A Jastrow factor for the transverse-field Ising model on an infinite strip of fused hexagons

Each site has a spin ½ with Pauli matrices X, Y, Z, and a string is a product of these. H is the sum of h over all shifts of the site numbers by multiples of 4. Enclose the ground-state energy per cell, e₀, for
  (a) h = −3Z₁Z₂ − 3Z₁Z₃ − 3Z₂Z₄ − 3Z₃Z₅ − 3Z₄Z₆ − X₁ − X₂ − 2X₃ − 2X₄
  (b) h = 4Z₁Z₂ + Z₁Z₃ + Z₂Z₄ + Z₃Z₅ + Z₄Z₆ − X₁ − X₂ − X₃ − X₄
  (c) h = 3Z₁Z₂ + 2Z₁Z₃ + 2Z₂Z₄ + 2Z₃Z₅ + 2Z₄Z₆ − X₁ − X₂ − 4X₃ − 4X₄

Bounds are rounded outwards (lower ones down, upper ones up). Percentages come from the rounded numbers as printed.

(a) Call a bond broken if its ZZ term is positive, and let ψ be the product of a factor x for each broken bond. No off-diagonal element of H is positive, so the least value of Hψ/ψ is a lower bound (Barta). Flipping a spin multiplies ψ by x for each of its bonds that breaks, and by 1/x for each that heals. Divide the size of each ZZ coupling into shares for its first and second site. Then Hψ/ψ is a sum over sites of a field term, the coefficient of X times those factors, and a bond term, the shares of the broken bonds minus those of the others. Each site can be minimized separately. Take
bond | x | shares of its two sites
1–2 | 3/4 | 3/2, 3/2
1–3 | 1/2 | 3/4, 9/4
2–4 | 1/2 | 3/4, 9/4
3–5 | 1/2 | 9/4, 3/4
4–6 | 1/2 | 9/4, 3/4
Each line names a site's bonds, up to shifts, and gives its field term plus its bond term for every pattern, in binary order with 1 for broken (00, 01, 10, 11 for two bonds):
  sites 1 (3–5, 1–2, 1–3) and 2 (4–6, 1–2, 2–4), x = (1/2, 3/4, 1/2), shares (3/4, 3/2, 3/4): −3/16 − 3, −3/4 − 3/2, −1/3, −4/3 + 3/2, −3/4 − 3/2, −3, −4/3 + 3/2, −16/3 + 3; least −51/16
  sites 3 (1–3, 3–5) and 4 (2–4, 4–6), x = (1/2, 1/2), shares (9/4, 9/4): −1/2 − 9/2, −2, −2, −8 + 9/2; least −5
So e₀ ≥ −51/16 − 51/16 − 5 − 5 = −131/8 = −16.375.

For an upper bound, take these blocks side by side (unnormalized, with Z = 1 on ↑), repeated every four sites:
  6|↑↑⟩ + |↑↓⟩ on sites 1 and 3, with ⟨X₁⟩ = 0, ⟨Z₁⟩ = 1, ⟨X₃⟩ = 12/37, ⟨Z₃⟩ = ⟨Z₁Z₃⟩ = 35/37
  6|↑↑⟩ + |↑↓⟩ on sites 2 and 4, with ⟨X₂⟩ = 0, ⟨Z₂⟩ = 1, ⟨X₄⟩ = 12/37, ⟨Z₄⟩ = ⟨Z₂Z₄⟩ = 35/37
A term's mean is the product of its parts' means in the blocks. This gives ⟨h⟩ = −3 − 3·(35/37) − 3·(35/37) − 3·(35/37) − 3·(35/37) − 2·(12/37) − 2·(12/37) = −579/37 ≤ −15.6486.

Hence −16.375 ≤ e₀ ≤ −15.6486, a gap of 4.6% of the trial energy's depth below the spectrum's mean (at 0). A ring of 12 sites gives −15.767 (uncertified).

(b) Take
bond | x | shares of its two sites
1–2 | 1/2 | 2, 2
1–3 | 3/5 | 1/2, 1/2
2–4 | 3/5 | 1/2, 1/2
3–5 | 3/5 | 3/4, 1/4
4–6 | 3/5 | 3/4, 1/4
The site terms are
  sites 1 (3–5, 1–2, 1–3) and 2 (4–6, 1–2, 2–4), x = (3/5, 1/2, 3/5), shares (1/4, 2, 1/2): −9/50 − 11/4, −1/2 − 7/4, −18/25 + 5/4, −2 + 9/4, −1/2 − 9/4, −25/18 − 5/4, −2 + 7/4, −50/9 + 11/4; least −293/100
  sites 3 (1–3, 3–5) and 4 (2–4, 4–6), x = (3/5, 3/5), shares (1/2, 3/4): −9/25 − 5/4, −1 + 1/4, −1 − 1/4, −25/9 + 5/4; least −161/100
So e₀ ≥ −293/100 − 293/100 − 161/100 − 161/100 = −9.08.

For an upper bound, take these blocks side by side, repeated every four sites:
  |↑↑⟩ + 7|↑↓⟩ + |↓↓⟩ on sites 1 and 2, with ⟨X₁⟩ = ⟨X₂⟩ = 14/51, ⟨Z₁⟩ = 49/51, ⟨Z₂⟩ = −49/51, ⟨Z₁Z₂⟩ = −47/51
  |↑⟩ + 4|↓⟩ on site 3, with ⟨X₃⟩ = 8/17, ⟨Z₃⟩ = −15/17
  4|↑⟩ + |↓⟩ on site 4, with ⟨X₄⟩ = 8/17, ⟨Z₄⟩ = 15/17
This gives ⟨h⟩ = 4·(−47/51) + (49/51)·(−15/17) + (−49/51)·(15/17) + (−15/17)·(49/51) + (15/17)·(−49/51) − 14/51 − 14/51 − 8/17 − 8/17 = −2476/289 ≤ −8.5674.

Hence −9.08 ≤ e₀ ≤ −8.5674, a gap of 6.0% of the trial energy's depth below the spectrum's mean (at 0). A ring of 12 sites gives −8.649.

(c) Take
bond | x | shares of its two sites
1–2 | 1/2 | 3/2, 3/2
1–3 | 2/3 | 1/4, 7/4
2–4 | 2/3 | 1/4, 7/4
3–5 | 2/3 | 7/4, 1/4
4–6 | 2/3 | 7/4, 1/4
The site terms are
  sites 1 (3–5, 1–2, 1–3) and 2 (4–6, 1–2, 2–4), x = (2/3, 1/2, 2/3), shares (1/4, 3/2, 1/4): −2/9 − 2, −1/2 − 3/2, −8/9 + 1, −2 + 3/2, −1/2 − 3/2, −9/8 − 1, −2 + 3/2, −9/2 + 2; least −5/2
  sites 3 (1–3, 3–5) and 4 (2–4, 4–6), x = (2/3, 2/3), shares (7/4, 7/4): −16/9 − 7/2, −4, −4, −9 + 7/2; least −11/2
So e₀ ≥ −5/2 − 5/2 − 11/2 − 11/2 = −16.

For an upper bound, take these blocks side by side, repeated every four sites:
  |↑↑⟩ + 7|↑↓⟩ + |↓↓⟩ on sites 1 and 2, with ⟨X₁⟩ = ⟨X₂⟩ = 14/51, ⟨Z₁⟩ = 49/51, ⟨Z₂⟩ = −49/51, ⟨Z₁Z₂⟩ = −47/51
  2|↑⟩ + 5|↓⟩ on site 3, with ⟨X₃⟩ = 20/29, ⟨Z₃⟩ = −21/29
  5|↑⟩ + 2|↓⟩ on site 4, with ⟨X₄⟩ = 20/29, ⟨Z₄⟩ = 21/29
This gives ⟨h⟩ = 3·(−47/51) + 2·(49/51)·(−21/29) + 2·(−49/51)·(21/29) + 2·(−21/29)·(49/51) + 2·(21/29)·(−49/51) − 14/51 − 14/51 − 4·(20/29) − 4·(20/29) ≤ −14.3968.

Hence −16 ≤ e₀ ≤ −14.3968, a gap of 11% of the trial energy's depth below the spectrum's mean (at 0). A ring of 12 sites gives −14.503.